Bound states of a network with two attractive vertices and four leads

The wires are BD of length 1; AC, CE of length 2; AB, AD, CD, EF of length 3. Half-infinite leads start at B, C (two of them) and D. A continuous ψ has the energy ∫ψ′² + Σαψ(vertex)², with α = −2 at C; α = −1 at E; α = 0 at A, B and F; α = 1 at D. Count the levels λ = −κ² below the continuum, and bound them.

Bounds on λ and κ are rounded outwards (lower ones down, upper ones up), and for the supersolution κ coth κℓ is rounded down and κ/sinh κℓ up. Percentages and factors come from the printed bounds, and are rounded up.

For given vertex values, named after the vertices, the least energy is approached with ψ linear on the wires and nearly constant on the leads:

7A²/6 + 4B²/3 − 2C²/3 + 8D²/3 − E²/6 + F²/3 − 2AB/3 − AC − 2AD/3 − 2BD − 2CD/3 − CE − 2EF/3
= (1/3)(F − E)² − (1/2)(E + C)² + (4/3)(B − A/4 − 3D/4)² + (13/12)(A − 6C/13 − 7D/13)² − (31/78)(C + 47D/31)² + (78/31)D².

With two negative squares, there are exactly two negative levels.

Cutting every wire at its midpoint lowers all levels, and forcing ψ = 0 at a vertex's neighbours raises the lowest. Either way, each attractive vertex is left at the centre of a star, whose κ solves one equation.

vertex | cut star | pinned star
C | κ[2 + 2 tanh(κ) + tanh(3κ/2)] = 2, κ ≤ 0.546 | κ[2 + 2 coth(2κ) + coth(3κ)] = 2, κ ≥ 0.257
E | κ[tanh(κ) + tanh(3κ/2)] = 1, κ ≤ 0.714 | κ[coth(2κ) + coth(3κ)] = 1, κ ≥ 0.323

So −0.510 ≤ λ₁ ≤ −0.104.

For given vertex values, the least energy plus κ²∫ψ² is a quadratic form. Its matrix Q has the diagonal α + κ×(leads) + Σκ coth κℓ and the off-diagonals −κ/sinh κℓ. At κ = 0.55, (κ coth κℓ, κ/sinh κℓ) is (1.098, 0.952) for ℓ = 1; (0.687, 0.412) for ℓ = 2; (0.592, 0.220) for ℓ = 3. Rounded down and applied to (3, 1, 10, 1, 22, 9), Q gives

A: 1.871×3 − 0.220×(1 + 1) − 0.412×10 = 1.053
B: 2.240×1 − 0.220×3 − 0.952×1 = 0.628
C: 1.066×10 − 0.412×(3 + 22) − 0.220×1 = 0.14
D: 3.832×1 − 0.220×(3 + 10) − 0.952×1 = 0.02
E: 0.279×22 − 0.412×10 − 0.220×9 = 0.038
F: 0.592×9 − 0.220×22 = 0.488

Such a positive vector with no negative row (a supersolution) makes Q positive semidefinite, so λ₁ ≥ −0.3025. In general Q has one negative pivot for each level below −κ². Take the pivots from A to F.

At κ = 0.544 they are 1.86, 2.20, 0.949, 3.26, 0.085, 0.014, and at 0.543 the negative one is F's −0.0062, so −0.2960 ≤ λ₁ ≤ −0.2948.
At κ = 0.172 they are 1.24, 1.46, −0.458, 2.66, 0.282, 0.0019, and at 0.171 the negative ones are C's −0.46 and F's −0.0023, so −0.02959 ≤ λ₂ ≤ −0.02924.

Against those upper bounds, κ² of the deepest cut stars overstates the binding energies by at most 73% and a factor of 11, and the supersolution, with κ set just above the numerical ground state's, overstates the first by at most 2.7%.

With R the inverse of the zero-energy form's matrix, changing one α by −1/Rᵥᵥ makes that form singular, and a level passes through zero.

vertex | α | Rᵥᵥ | the count becomes
A | 0 | 31/78 | 3 for α < −78/31 ≈ −2.52
B | 0 | 38/39 | 3 for α < −39/38 ≈ −1.03
C | −2 | −125/78 | 1 for α ≥ −172/125 ≈ −1.38
D | 1 | 31/78 | 3 for α < −47/31 ≈ −1.52
E | −1 | −281/78 | 1 for α ≥ −203/281 ≈ −0.722
F | 0 | −47/78 | 1 for α ≥ 78/47 ≈ 1.66